Effective mass along ∇z from the ground state's density, in a body-centred orthorhombic lattice with space group I222

In the infinite continuum, H = −∇² + (∇²√ρ)/√ρ has ground state √ρ, where

ρ = 1 − 0.3 C₁ − 0.4 C₂ − 0.3 C₃
C₁ = cos x cos y
C₂ = cos x cos z
C₃ = sin 2x sin y sin z

The coordinates are the phases of the reciprocal basis vectors, in which ∇² = ∂x² + 1.5∂y² + 2∂z². For small k along ∇z the lowest band is φ|k|². Bound φ = m/m*, which is also a mean-field condensate's superfluid fraction at this density.

Bounds are rounded outwards (lower ones down, upper ones up). Percentages come from the printed numbers.

For periodic u, the state √ρ exp(iκ(z + u)) has energy κ²J, where J = ⟨ρ|∇(z + u)|²⟩ is a mean over the cell. The best u is exact to order κ², so φ = min J/2. Subdividing the cell proves 0.29 ≤ ρ ≤ 1.71, so φ ≥ 0.29. By Cauchy–Schwarz, any conserved current also gives a lower bound. A uniform one gives φ ≥ 1/⟨1/ρ⟩ ≥ 0.91, and straight streamlines (Leggett) the mean of each line's harmonic mean, φ ≥ 0.94. At fixed z, ρ averages to 1, so no u(z) improves on φ ≤ 1.

Any u has a residual r = ∇·ρ∇(z + u), and correcting it would lower J by exactly ⟨r (−∇·ρ∇)⁻¹ r⟩. Replacing ρ there by its extremes puts the minimum between J − R/0.29 and J − R/1.71, where R = ⟨r (−∇²)⁻¹ r⟩. These 15 waves are needed, with −∇²f = tf:

wave | t | mean square
f₁ = cos x sin z | 3 | 1/4
f₂ = sin 2x sin y cos z | 7.5 | 1/8
f₃ = sin x sin y | 2.5 | 1/4
f₄ = cos y sin z | 3.5 | 1/4
f₅ = cos 2x cos y sin z | 7.5 | 1/8
f₆ = sin 2z | 8 | 1/2
f₇ = sin x sin 2y cos z | 9 | 1/8
f₈ = sin 3x sin y | 10.5 | 1/4
f₉ = sin x sin y cos 2z | 10.5 | 1/8
f₁₀ = cos 2x sin 2z | 12 | 1/4
f₁₁ = cos 2y sin 2z | 14 | 1/4
f₁₂ = sin 3x sin 2y cos z | 17 | 1/8
f₁₃ = sin 3x sin y cos 2z | 18.5 | 1/8
f₁₄ = cos 4x sin 2z | 24 | 1/4
f₁₅ = cos 4x cos 2y sin 2z | 30 | 1/8

∇z·∇C₁ = 0, ∇z·∇C₂ = −2 f₁ and ∇z·∇C₃ = 2 f₂. So u = 0 has r = 0.8 f₁ − 0.6 f₂ and R = 0.8²×(1/4)/3 + 0.6²×(1/8)/7.5 ≈ 0.05933, giving 0.897 ≤ φ ≤ 0.983, which gains nothing from below. Next vary u in f₁ and f₂.

−∇·(C₁∇f₁) = f₄ + 2 f₅
−∇·(C₂∇f₁) = f₆ + (3/2) f₁₀
−∇·(C₃∇f₁) = −(1/4) f₃ + (3/4) f₈ − (3/4) f₉ − (7/4) f₁₃
−∇·(C₁∇f₂) = (7/4) f₇ + (11/4) f₁₂
−∇·(C₂∇f₂) = (7/8) f₃ + (15/8) f₈ + (15/8) f₉ + (23/8) f₁₃
−∇·(C₃∇f₂) = (1/2) f₆ − (7/8) f₁₁ − (3/2) f₁₄ + (15/8) f₁₅

With coefficients c₁ and c₂, J = 2 − 0.4 c₁ + 0.15 c₂ + 0.75 c₁² + 0.9375 c₂². Near its minimum, u = 0.27 f₁ − 0.08 f₂ has J ≈ 1.94068 and
r = −0.01 f₁ − 0.04825 f₃ + 0.081 f₄ + 0.162 f₅ + 0.096 f₆ − 0.042 f₇ + 0.00075 f₈ − 0.12075 f₉ + 0.162 f₁₀ + 0.021 f₁₁ − 0.066 f₁₂ − 0.23375 f₁₃ + 0.036 f₁₄ − 0.045 f₁₅.
Then R ≈ 0.00290 (its largest parts being 20% from f₆, 19% from f₁₀ and 16% from f₄), so 0.9653 ≤ φ ≤ 0.9695. The best u has the symmetry of ∇z·∇ρ, and all such waves up to a cutoff give:

symmetrized waves in u | J/2 ≤ | φ ≥ | φ ≤ | width/(1 − φ) | time
5 with t ≤ 7.5 | 0.9698 | 0.9666 | 0.9693 | 8.6% | 1 ms
12 with t ≤ 10.5 | 0.9694 | 0.9674 | 0.9691 | 5.4% | 5 ms
29 with t ≤ 19.5 | 0.96875 | 0.96856 | 0.96872 | 0.51% | 1 ms
67 with t ≤ 35.5 | 0.968688 | 0.968671 | 0.968685 | 0.045% | 2 ms
148 with t ≤ 62.5 | 0.96868219 | 0.96868112 | 0.96868201 | 0.0028% | 7 ms

So 1.03233051 ≤ m*/m ≤ 1.03233147. Second order in ρ − 1 gives 1 − 0.05933/2, which is provably too high, by about 5.3% of 1 − φ. Along ∇x, φ lies in [0.9702, 0.9703], so that direction is lighter. Along ∇y, φ lies in [0.9834, 0.9835], so that direction is lighter.

Changing the modulation gives:

ρ | second order | certified φ
1 − 0.15 C₁ − 0.2 C₂ − 0.15 C₃ | 0.9926 | [0.9924, 0.9925]
1 − 0.4 C₂ − 0.3 C₃ | 0.9703 | [0.9693, 0.9694]
1 − 0.3 C₁ − 0.3 C₃ | 0.9970 | [0.9969, 0.9970]
1 − 0.3 C₁ − 0.4 C₂ | 0.9733 | [0.9720, 0.9721]